Certifying the spin gap of the dication of 1-phenylbutadiene in the Hubbard model

The neutral parent is C₁₀H₁₀, with the SMILES C=CC=Cc1ccccc1. Its 10 carbons, numbered in that order, have one π orbital each, and the 10 bonds are 1–2–…–10 and 5–10. The Hamiltonian is H = −t Σ hᵢⱼ + U Σ nᵢ↑nᵢ↓, where hᵢⱼ = Σσ (c†ᵢσ cⱼσ + h.c.) hops along a bond. Here t = 1 and U = 6, so energies are in units of t.

For eight π electrons in this finite lattice model, E(S) is the lowest energy with total spin S. Which spin lies lowest, and by how much?

Bounds are rounded outwards (lower ones down, upper ones up). Gaps and ratios come from the rounded numbers.

The Hückel levels are ±2.154, ±1.650, ±1.188, ±1 and ±0.474, so eight free electrons close a shell below a gap of 0.526. Atom by atom, the frontier orbitals are (0, 0, 0, 0, 0, 0.50, 0.50, 0, −0.50, −0.50) at −1 and (0.53, 0.25, −0.41, −0.45, 0.20, 0.27, −0.07, −0.30, −0.07, 0.27) at −0.474. The table has the first four of the five possible spins.

S | multiplets | free electrons | E(S) ≤ (Lanczos vector)
0 | 13,860 | −11.98 | −6.669
1 | 20,790 | −11.46 | −6.565
2 | 8,250 | −9.80 | −5.896
3 | 1,155 | −7.15 | −4.864

The trial states suggest Δ = E(1) − E(0) ≈ 0.104, but a positive lower bound on Δ needs a lower bound on E(1) above −6.669. We minimize ⟨H⟩ over moments for which ⟨A†B⟩ is a positive semidefinite matrix, and verify the dual solution in interval arithmetic. The sector enters as ⟨A†Z⟩ = 0 for Z = Σnᵢ − 8 and the total Sᶻ − S and S⁺, which annihilate a multiplet's top state. Moments are averaged over the symmetry (6↔10, 7↔9). Rung 0 draws A and B from 1, cᵢσ, nᵢ, nᵢ↑nᵢ↓, cᵢ↑cᵢ↓ and the spins Sᵢ, and each later rung adds a family, all together with adjoints, spin-rotated images and i ↔ j.

rung | added | moments | seconds | E(0) ≥ | E(1) ≥ | Δ ≥ | Δ ≤
0 | – | 231 and 421 | 0.3 | −11.985 | −11.459 | −4.790 | 5.420
1 | nᵢ↓cᵢ↑ on the 10 atoms | 322 and 603 | 0.5 | −8.320 | −8.094 | −1.425 | 1.755
2 | Sᶻᵢcⱼ↑ + S⁻ᵢcⱼ↓ on the 10 bonds | 613 and 1205 | 1.9 | −7.354 | −7.204 | −0.535 | 0.789
3 | Sᶻᵢcₖ↑ + S⁻ᵢcₖ↓ on the 11 pairs i, k two bonds apart | 1090 and 2267 | 8.8 | −7.261 | −7.100 | −0.431 | 0.696
4 | S⁺ᵢcⱼ↓ on the 10 bonds | 1148 and 3526 | 40 | −7.260 | −7.010 | −0.341 | 0.695
5 | three-site density matrices, ρ ⪰ 0 on the 11 connected triples | 1532 and 4336 | 71 | −7.085 | −6.886 | −0.217 | 0.520

No rung proves Δ > 0: the last leaves 0.321 between the bounds on E(1), which is 3.1 times the expected gap. The differences of each rung's two lower bounds, 0.226, 0.150, 0.161, 0.250 and 0.199 from rung 1 on, are only estimates. At rung 2, a rotation-invariant mixture with only ⟨S²⟩ ≥ 2 has 613 moments and gives E(1) ≥ −7.354, a loss of 0.150. Keeping Sᶻ = 1 but dropping the condition on S⁺ gives −7.204, with no loss at these digits.

Some uncertified moments at rung 5, beside the symmetry-averaged trial states', are:

moment | S = 0, optimum | S = 0, trial | S = 1, optimum | S = 1, trial
⟨Sᶻ₁⟩ | 0.000 | 0.000 | 0.251 | 0.232
⟨Sᶻ₂⟩ | 0.000 | 0.000 | 0.002 | −0.073
⟨Sᶻ₃⟩ | 0.000 | 0.000 | 0.088 | 0.109
⟨Sᶻ₄⟩ | 0.000 | 0.000 | 0.107 | 0.092
⟨Sᶻ₅⟩ | 0.000 | 0.000 | 0.035 | −0.052
⟨Sᶻ₆⟩ | 0.000 | 0.000 | 0.135 | 0.216
⟨Sᶻ₇⟩ | 0.000 | 0.000 | 0.088 | 0.135
⟨Sᶻ₈⟩ | 0.000 | 0.000 | 0.069 | −0.010
⟨h₁₂⟩ | 0.987 | 1.060 | 0.905 | 0.978
⟨h₂₃⟩ | 0.963 | 0.957 | 0.931 | 0.885
⟨h₃₄⟩ | 0.953 | 0.871 | 0.956 | 0.948
⟨h₄₅⟩ | 0.877 | 0.968 | 0.837 | 0.837
⟨h₅₆⟩ | 0.817 | 0.651 | 0.830 | 0.852
⟨h₆₇⟩ | 0.932 | 1.050 | 0.854 | 0.707
⟨h₇₈⟩ | 0.947 | 0.839 | 0.934 | 0.971
electrons per orbital at −1.650 | 1.727 | 1.711 | 1.705 | 1.700
electrons per orbital at −1.188 | 1.565 | 1.515 | 1.473 | 1.649
electrons per orbital at −1.000 | 1.374 | 1.614 | 1.208 | 0.987
electrons per orbital at −0.474 | 0.736 | 0.425 | 0.906 | 0.920

For other values of U the first rungs give these lower bounds on Δ.

U | E(0) ≤ | E(1) ≤ | difference | rung 1 | rung 2 | rung 3
1 | −10.478 | −10.098 | 0.380 | 0.200 | 0.302 | 0.326
2 | −9.282 | −9.004 | 0.278 | −0.251 | 0.055 | 0.108
4 | −7.644 | −7.483 | 0.161 | −0.977 | −0.319 | −0.236
8 | −6.059 | −5.988 | 0.071 | −1.696 | −0.661 | −0.540
16 | −4.988 | −4.973 | 0.015 | −2.139 | −0.877 | −0.718